Diamagnetism and the Landau bound combined

(a) A particle in the plane has H = Π² + V, where Π = p − A and ħ = 2m = 1. The field curl A is B = r² + 2, and V = r²/2 − 1/(2r). Enclose its lowest energy E₀ over all angular momenta.
(b) As in (a), with V = 2r² − 1/(2r).

Bounds are rounded outwards (lower ones down, upper ones up). Gaps and percentages come from the rounded numbers as printed.

(a) As [Π₁, Π₂] = iB, Π² − B is a square. By the diamagnetic inequality also Π² ≥ div W − W² for any radial field W, with div W = W′ + W/r. Mixing them in shares θ and 1 − θ gives H ≥ U = V + θB + (1 − θ)(div W − W²).

θ = 0 with W = r/2 + 1/2 has
  U = r²/2 − 1/(2r) + (−r²/4 − r/2 + 3/4 + 1/(2r)) = r²/4 − r/2 + 3/4
  U − 1/2 = r²/4 − r/2 + 1/4 = (1/4)(r − 1)² ≥ 0
so E₀ ≥ 1/2 = 0.5.

θ = 1/2 with W = r + 1 has
  U = r²/2 − 1/(2r) + (1/2)(r² + 2) + (1/2)(−r² − 2r + 1 + 1/r) = r²/2 − r + 3/2
  U − 1 = r²/2 − r + 1/2 = (1/2)(r − 1)² ≥ 0
so E₀ ≥ 1.

Upper bound. Take A azimuthal, of size r³/4 + r. Radial states see the potential r⁶/16 + r⁴/2 + 3r²/2 − 1/(2r). The state ψ = e^(−a²r²/2) has ⟨rⁿ⁺²⟩/⟨rⁿ⟩ = (n + 2)/(2a²) and ⟨r⟩ = √π/(2a), and kinetic energy a². So ⟨H⟩ = a² + 3/(8a⁶) + 1/a⁴ + 3/(2a²) − √π·a/2, which has a minimum near a = 1.42, and a = 7/5 gives E₀ ≤ 49/25 + 46875/941192 + 625/2401 + 75/98 − 7√π/10 < 1.795.

So 1.000 ≤ E₀ ≤ 1.795, a gap of 28% of ⟨Π²⟩ (2.84). Numerically (uncertified) E₀ ≈ 1.7665. On the same scale the lower bounds 0.500 and 1.000 miss it by 45% and 27%, and the upper by 1.0%.

(b) θ = 0 with W = r + 1/2 has
  U = 2r² − 1/(2r) + (−r² − r + 7/4 + 1/(2r)) = r² − r + 7/4
  U − 3/2 = r² − r + 1/4 = (r − 1/2)² ≥ 0
so E₀ ≥ 3/2 = 1.5.

θ = 1/4 with W = 4r/3 + 2/3 has
  U = 2r² − 1/(2r) + (1/4)(r² + 2) + (3/4)(−16r²/9 − 16r/9 + 20/9 + 2/(3r)) = 11r²/12 − 4r/3 + 13/6
  U − 5/3 = 11r²/12 − 4r/3 + 1/2 = (8/9)(r − 3/4)² + r²/36 ≥ 0
so E₀ ≥ 5/3 > 1.666.

Upper bound. Take A azimuthal, of size r³/4 + r. Radial states see the potential r⁶/16 + r⁴/2 + 3r² − 1/(2r). The state ψ = e^(−a²r²/2) has ⟨rⁿ⁺²⟩/⟨rⁿ⟩ = (n + 2)/(2a²) and ⟨r⟩ = √π/(2a), and kinetic energy a². So ⟨H⟩ = a² + 3/(8a⁶) + 1/a⁴ + 3/a² − √π·a/2, which has a minimum near a = 1.54, and a = 3/2 gives E₀ ≤ 9/4 + 8/243 + 16/81 + 4/3 − 3√π/4 = 3707/972 − 3√π/4 < 2.485.

So 1.666 ≤ E₀ ≤ 2.485, a gap of 27% of ⟨Π²⟩ (3.05). Numerically (uncertified) E₀ ≈ 2.4479. On the same scale the lower bounds 1.500 and 1.666 miss it by 31% and 26%, and the upper by 1.2%.